Weighted clusters for the spin-1/2 Heisenberg model on the bilayer Lieb lattice, J = (1, 1, 1)

Spins 1/2 sit on the infinite bilayer Lieb lattice. Its 2D cell has six sites (A1, A2, B1 to B4), and B1(0,1) is B1 shifted by (0,1) cells. Each cell's eleven bonds form three symmetry classes:
class 1, J₁ = 1: A1–B1, A1–B1(0,1), A1–B3, A1–B3(−1,0), A2–B2, A2–B2(0,1), A2–B4, A2–B4(−1,0) (in a layer, making separate nets)
class 2, J₂ = 1: A1–A2 (rungs, making dimers)
class 3, J₃ = 1: B1–B2, B3–B4 (rungs, making dimers)
H = Σ J Sᵢ·Sⱼ counts each bond once, with ħ = 1. Bound the ground-state energy per site, e.

Bounds are rounded outwards (lower ones down, upper ones up). Unless stated otherwise, gaps and percentages come from the printed numbers.

Let c₁, c₂, c₃ be the means of ⟨S·S⟩ over each class. Then e = (4/3)c₁ + (1/6)c₂ + (1/3)c₃. Adding angular momenta shows 2c₁ + c₃ ≥ −5/4 on a three-arm star (B1, A1, B2, A1(0,−1)) and 4c₁ + c₂ ≥ −7/4 on a five-arm star (A1, A2, B1, B3, B1(0,1), B3(−1,0)). Multiplying by 1/3 and 1/6 and summing gives e ≥ −0.7084.

Any state bounds e from above. These repeat a unit along the given cell vectors, perhaps with commuting or disjoint gates on top, so that interval arithmetic can evaluate them on the infinite lattice.
optimized unit | repeated by | e ≤
six unentangled spins | (1,0) (0,1) | −0.4583
six spins with 11 commuting gates exp(−iθSᶻSᶻ), one a bond, in local axes | (1,0) (0,1) | −0.5940
one 12-site cluster | (1,0) (0,2) | −0.5793
one 16-site and one 8-site cluster joined by five 4-site gates | (2,−2) (1,1) | −0.6150

For Anderson's cluster bound, spread one cell's total couplings, 8 for c₁, 1 for c₂ and 2 for c₃, over the matching terms in a cluster, to make an operator W. Averaged over its symmetry copies, ⟨W⟩ = 6e in the ground state, so e ≥ λ/6 for its lowest eigenvalue λ. The weights can be tuned, and other terms added with weights that cancel over equivalent places, since neither changes that average. These are six of 46 clusters tried with tuned weights, each the best trade-off of bound and simplicity in its size range, except III, picked as a weaker contrast:
I, A1 with four of its five neighbours and one further site: A1, B1, B3, B3(−1,0), A2, B2
II, a class-1 bond with five of its six neighbours and one further site: A1, B1, A2, B2, B1(0,1), B3, B3(−1,0), A2(0,−1)
III, a class-3 bond with its four neighbours and four further sites: B1, B2, A1, A2, A1(0,−1), A2(0,−1), B1(0,1), B1(0,−1), B2(0,1), B2(0,−1)
IV, A1 with its five neighbours and five further sites: A1, B1, B1(0,1), B3, B3(−1,0), A2, B2, B2(0,1), B4, B4(−1,0), A1(0,−1)
V, A1 with its five neighbours and seven further sites: A1, B1, B1(0,1), B3, B3(−1,0), A2, B2, B2(0,1), B4, B4(−1,0), A1(0,−1), A1(1,0), A1(−1,0)
VI, A1 with its five neighbours and ten further sites: A1, B1, B1(0,1), B3, B3(−1,0), A2, B2, B2(0,1), B4, B4(−1,0), A1(0,−1), A1(0,1), A1(1,0), A1(−1,0), A2(1,0), A2(−1,0)

The table has certified lower bounds on e, with the number of free weights in brackets. The gap is from a row's best bound to the best trial state's energy, relative to that energy's magnitude, 0.6150.
cluster | sites | bonds by class | equal weights | tuned weights | added pair terms | added four-site terms | gap | seconds
I | 6 | 4+1+1 | −0.7608 | −0.7412 (2) | −0.7392 (4) | −0.7392 (5) | 20% | 0.1
II | 8 | 6+1+1 | −0.6870 | −0.6828 (4) | −0.6627 (10) | −0.6623 (28) | 7.7% | 0.4
III | 10 | 8+2+3 | −0.7709 | −0.7247 (2) | −0.7241 (3) | −0.7239 (13) | 18% | 0.4
IV | 11 | 9+1+4 | −0.6878 | −0.6689 (8) | −0.6614 (25) | not run | 7.5% | 0.6
V | 13 | 11+1+4 | −0.6877 | −0.6551 (9) | −0.6471 (35) | not run | 5.2% | 3
VI | 16 | 14+3+4 | −0.7081 | −0.6484 (8) | −0.6457 (34) | not run | 5.0% | 30
On VI, tuned weights close 64% of the gap from −0.7081 and added pair terms 2.9%. The 8 sites of II beat the 10 of III by 0.0616.

Number the sites of VI from 1 to 16. Each row's terms share its weight evenly.
for | terms | equal weight | mean in a ground state of that W | tuned weight
c₁ | 1–2, 1–3 | 8/7 | −0.292 | 2.2
c₁ | 1–4, 1–5 | 8/7 | −0.283 | 2.4
c₁ | 2–11, 3–12 | 8/7 | −0.517 | 0.5
c₁ | 4–13, 5–14 | 8/7 | −0.520 | 0.6
c₁ | 6–7, 6–8 | 8/7 | −0.386 | 0.9
c₁ | 6–9, 6–10 | 8/7 | −0.251 | 1.1
c₁ | 9–15, 10–16 | 8/7 | −0.535 | 0.3
c₂ | 1–6 | 1/3 | −0.264 | 1
c₂ | 13–15, 14–16 | 2/3 | −0.405 | 0
c₃ | 2–7, 3–8 | 1 | −0.364 | 0.8
c₃ | 4–9, 5–10 | 1 | −0.344 | 1.2
Equal weights let c₁ be −0.535 on 9–15 but −0.251 on the equivalent 6–9. Tuning gives these two terms the weights 0.15 and 0.55, and both means become −0.332 in a mixture of the tuned W's lowest states. For total Sᶻ = 0, 1, 2, 3, 4, W's lowest levels are −3.8914, −3.8914, −3.8476, −3.7774, −3.3480, and no other sector goes below the least of them. With these rounded weights, interval Cholesky factorization proves W ≥ −3.8914, so e ≥ −0.6486. The table's −0.6484 comes from a separate certificate, with the weights tuned to seven decimals.

That optimum still tells apart operators that the lattice makes equivalent. Added terms equalize the sets (a), (b) and (c) in turn, each the best of up to four tried, using eleven of the 26 further free weights.
set | added terms | mean just before its turn | weight
(a) | S·S on 2–13, 2–14, 3–13, 3–14 | −0.200 | 0.023
(a) | S·S on 4–11, 4–12, 5–11, 5–12 | −0.190 | 0.196
(a) | S·S on 7–15, 7–16, 8–15, 8–16 | −0.252 | −0.219
(b) | S·S on 2–3 | 0.201 | −0.078
(b) | S·S on 4–5 | 0.188 | −0.295
(b) | S·S on 7–8 | 0.215 | 0.335
(b) | S·S on 9–10 | 0.192 | 0.038
(c) | S·S on 1–7, 1–8 | 0.215 | 0.043
(c) | S·S on 1–9, 1–10 | 0.216 | 0.005
(c) | S·S on 2–6, 3–6 | 0.215 | −0.253
(c) | S·S on 4–6, 5–6 | 0.216 | −0.072
(c) | S·S on 4–15, 5–16 | 0.218 | −0.073
(c) | S·S on 7–11, 8–12 | 0.222 | 0.217
(c) | S·S on 9–13, 10–14 | 0.218 | 0.133
The eleven earlier weights are now 1.723, 2.006, 0.478, 0.753, 1.15, 1.523, 0.367, 1.044, −0.044, 0.538, 1.462. With this rounding, W ≥ −3.8746, so e ≥ −0.6458, a gain of 0.0028. With unrounded weights, the three steps bring 51%, 44% and 5% of the gain. The table's −0.6457 comes from a separate certificate, with all 34 free weights tuned to seven decimals.

The best lower bound is the table's entry for VI with added pair terms, whose certificate isn't printed. So −0.6457 ≤ e ≤ −0.6150, which is 0.1567 to 0.1874 below the unentangled state's −0.4583. Quantum Monte Carlo on 864 sites at temperature 1/40 gives an uncertified −0.6229 ± 0.0001, 74% of the way from the lower bound to the upper.
uncertified mean | optimum of cluster VI | best trial state | difference × coefficient in e
c₁ | −0.3300 | −0.3103 | 0.0263
c₂ | −0.3206 | −0.3160 | 0.0008
c₃ | −0.4566 | −0.4458 | 0.0036
The last column adds up to 0.0307, which is cluster VI's gap.

Retuning cluster V, without added terms, at other values of J₃ gives these bounds, beside its uncertified means:
J₃ | e ≥ | c₁ | c₂ | c₃
0.25 | −0.5529 | −0.36 | −0.25 | −0.34
0.5 | −0.5833 | −0.36 | −0.27 | −0.39
0.75 | −0.6175 | −0.35 | −0.28 | −0.43
1.25 | −0.6956 | −0.32 | −0.33 | −0.50
1.5 | −0.7384 | −0.31 | −0.35 | −0.53
2 | −0.8300 | −0.29 | −0.40 | −0.57
Used as a trial state at another J₃, the original ground state has energy e + ((1/3)c₃)(J₃ − 1), which can't be below that row's bound. Since e ≤ −0.6150, J₃ = 2 gives c₃ ≥ (−0.8300 + 0.6150)/(1/3) ≥ −0.645 and J₃ = 0.25 gives c₃ ≤ (−0.5529 + 0.6150)/(−0.25) ≤ −0.248.